A one-dimensional cluster ABC with contact forces

The real line holds one particle A of mass 5, one particle B of mass 1 and one particle C of mass 3. H = Σpᵢ²/2mᵢ + Σgᵢⱼδ(xᵢ − xⱼ) over three pairs (ħ = 1), where g(AB) = −3, g(AC) = −1 and g(BC) = −1. Is ABC stable, and where is the bottom E of its spectrum?

Decimal bounds, including those on the margin of stability, are rounded outwards (lower ones down, upper ones up). Percentages come from the printed bounds.

A pair of reduced mass μ has the cusp exp(−κ|x|), with κ = −μg: κ(AB) = 3 × 5/6 = 5/2, κ(AC) = 1 × 15/8 = 15/8 and κ(BC) = 1 × 3/4 = 3/4. So AB is bound at −½ × 5/2 × 3 = −15/4, AC is bound at −½ × 15/8 × 1 = −15/16 and BC is bound at −½ × 3/4 × 1 = −3/8.

Hall–Post: the internal kinetic energy is the sum of the pairs' relative ones with weights (mᵢ + mⱼ)/9, and each weight divides that pair's energy. That gives E ≥ −(15/4)/(2/3) − (15/16)/(8/9) − (3/8)/(4/9) = −963/128 ≥ −7.5235.

Barta: E is at least the least Hψ/ψ of any positive ψ. The product ψ of the three cusps cancels every δ, and decays in each gap at the rate a = Σκ of the pairs spanning it. With vᵢ = −∂ᵢ ln ψ/mᵢ, the three orderings up to reflection have
ordering | a | v | Hψ/ψ = −Σ½mv² | probability
ABC | 35/8, 21/8 | −7/8, 7/4, 7/8 | −245/128 − 49/32 − 147/128 = −147/32 | 13/41
ACB | 35/8, 13/4 | −7/8, 3/8, 13/4 | −245/128 − 27/128 − 169/32 = −237/32 | 21/82
BAC | 13/4, 21/8 | −13/4, 1/8, 7/8 | −169/32 − 5/128 − 147/128 = −207/32 | 35/82
The least value, in ACB, proves E ≥ −237/32 ≥ −7.4063. The probabilities go as 1/Πa, and averaging gives E ≤ −4011/656 ≤ −6.1143.

The v need not be a gradient. Squaring ∂ᵢ + mᵢvᵢ proves E ≥ −max Σ½mv² whenever the separation speeds of two neighbours, before and after their exchange, add up to at least −2g: 6 for AB, 2 for AC and 2 for BC. The optimum rounds to this, with v reversed and negated in mirror images.
ordering | v | Σ½mv²
ABC | −1.03, 1.77, 1.14 | 6.1681
ACB | −0.8, 0.34, 2.97 | 6.18385
BAC | −3.13, 0.07, 0.93 | 6.20805
In BAC, for instance, BA has 3.2 + 2.8 = 6 with ABC and AC has 0.86 + 1.14 = 2 with BCA. Hence E ≥ −6.20805.

For an upper bound, let the rate in a gap depend freely on the two groups that it separates: a = 4.6 for A–BC, 3.1 for B–AC and 2.9 for C–AB.
ordering | probability, rounded to sum to 1 | v | Σ½mv² | contacts Σga
ABC | 0.2924 | −0.92, 1.7, 29/30 | 4.963 | −13.8 − 2.9 = −16.7
ACB | 0.2736 | −0.92, 0.5, 3.1 | 7.296 | −4.6 − 3.1 = −7.7
BAC | 0.4340 | −3.1, 0.04, 29/30 | 6.211 | −9.3 − 2.9 = −12.2
The unrounded entries give E ≤ −6.1422, and sums of 3, 8 and 24 such functions give −6.1499, −6.1565 and −6.1574 (0.41 s).

Against E ≤ −6.1574, relative gaps are 22% for Hall–Post, 20% for Barta and 0.53% for the unrounded v, whose bound is −6.1902 (7 ms). Uncertified, the optimum's multipliers (and the trial state) give probability 0.435 (0.431) to BAC, 0.263 (0.286) to ABC and 0.302 (0.283) to ACB, while ⟨δ⟩ is 2.72 (2.71) for AB, 2.42 (2.47) for AC and 1.79 (1.73) for BC.

Thresholds are −15/4 for C + AB, −15/16 for B + AC and −3/8 for A + BC. So ABC is stable, by at least 2.4074 and at most 2.4402, against C + AB.